How low can the energy of MoF₆ go?

96 nonrelativistic electrons move in the continuum among 7 fixed point nuclei: one of charge 42 and six of charge 9. All Coulomb terms are included. E is the infimum of the ground-state energy, in hartrees, over all positions of the nuclei. Bound it by hand.

Final and intermediate bounds are rounded outwards (lower ones down, upper ones up) unless marked ≈, with the constant K rounded down. Gaps come from the printed bounds.

1. The united atom. Drop every repulsion, and give a nucleus of charge Z the share Z/96 of the kinetic energy. The Hamiltonian becomes an average of bare atoms of charge 96, whose shells fill as 2, 8, 18, 32, 36:
E ≥ −4608·(2 + 8/4 + 18/9 + 32/16 + 36/25) ≥ −43500.

2. The nearest nucleus. The potential is linear in each nuclear charge, so at worst each is 0 or 42. By Baxter's inequality the whole potential energy is at least −Σ 85/dᵢ, where dᵢ is electron i's distance from the nearest nucleus. The kinetic energy at density ρ is at least K∫ρ^(5/3) (Lieb–Thirring), with K = 2.23 (Frank, Hundertmark, Jex and Nam), and Kρ^(5/3) − Wρ ≥ −cW₊^(5/2) with c = 0.4(0.6/K)^(3/2). Here c ≤ 0.0559. For W = 85/d − 85/0.14, ∫W₊^(5/2) ≤ 7·(5π²/4)·85^(5/2)·√0.14 ≤ 2153000, so
E ≥ −0.0559·2153000 − 96·85/0.14 ≥ −178640.

3. Teller's theorem. By Lieb and Oxford, Σ 1/rᵢⱼ averages at least the Hartree energy D less 1.68∫ρ^(4/3). Since 1.68ρ^(4/3) ≤ 0.14ρ^(5/3) + 0.84²ρ/0.14, that costs 0.84²·96/0.14 ≤ 483.9 and leaves K = 2.09, with c ≤ 0.0616. What remains is a Thomas–Fermi functional, in which atoms never bind, so each nucleus can be treated alone. The tangent to D at a cloud that screens Z/r to W = Z/(r(1 + ar)²) costs 0.4Z²a, and ∫W^(5/2) = (35π²/32)Z^(5/2)/√a.
Mo, with a = 3.1: 0.4·42²·3.1 + 0.0616·(35π²/32)·42^(5/2)/√3.1 ≤ 6505
F, with a = 1.8: 0.4·9²·1.8 + 0.0616·(35π²/32)·9^(5/2)/√1.8 ≤ 178.8
So E ≥ −6505 − 6·178.8 − 483.9 ≥ −8070.

4. Separate atoms as the trial state. For this bound, take the fillings 1s² 2p⁶ 2s² 3d¹⁰ 3s² 3p⁶ 4f¹⁴ and 1s² 2p⁶ 2s¹, which needn't be the atom's own. Average over determinants and drop exchange. By Newton's theorem each pair repels by at most ⟨1/r⟩ of its later member, so each subshell sees a point charge Z* and can be hydrogenic. Within a nodeless one there is a further factor 1 − C(4n, 2n)/16ⁿ, at most 5/8 for 1s, 0.73 for 2p, 0.78 for 3d and 0.81 for 4f. Some combination of hydrogenic 2p and 3p is orthogonal to the 2p already chosen, and serves as 3p with energy at most −Z*²/18; likewise for 2s and 3s.
Mo 1s²: Z* = 42 − 5/16 = 41.6875, energy −2·41.6875²/2 ≤ −1737
Mo 2p⁶: Z* = 42 − 2 − 2.5·0.73 = 38.175, energy −6·38.175²/8 ≤ −1092
Mo 2s²: Z* = 42 − 8 − 0.5 = 33.5, energy −2·33.5²/8 ≤ −280
Mo 3d¹⁰: Z* = 42 − 10 − 4.5·0.78 = 28.49, energy −10·28.49²/18 ≤ −450
Mo 3s²: Z* = 42 − 20 − 0.5 = 21.5, energy −2·21.5²/18 ≤ −51
Mo 3p⁶: Z* = 42 − 22 − 2.5 = 17.5, energy −6·17.5²/18 ≤ −102
Mo 4f¹⁴: Z* = 42 − 28 − 6.5·0.81 = 8.735, energy −14·8.735²/32 ≤ −33
F 1s²: Z* = 9 − 5/16 = 8.6875, energy −2·8.6875²/2 ≤ −75.47
F 2p⁶: Z* = 9 − 2 − 2.5·0.73 = 5.175, energy −6·5.175²/8 ≤ −20.08
F 2s¹: Z* = 9 − 8 = 1, energy −1²/8 ≤ −0.12
Adding the atoms, E ≤ −3745 − 6·95.67 ≤ −4310.

Result: −8070 ≤ E ≤ −4310. Relative to the trial state's total binding, 4310, the gaps are 909% (united atom), 4045% (Baxter and Lieb–Thirring) and 87.2% (Teller). Step 1 isn't extensive: for 3 copies of MoF₆ the united atom gives −41472·(2 + 8/4 + 18/9 + 32/16 + 50/25 + 72/36 + 98/49 + 8/64) ≈ −585800, below step 2's −535920.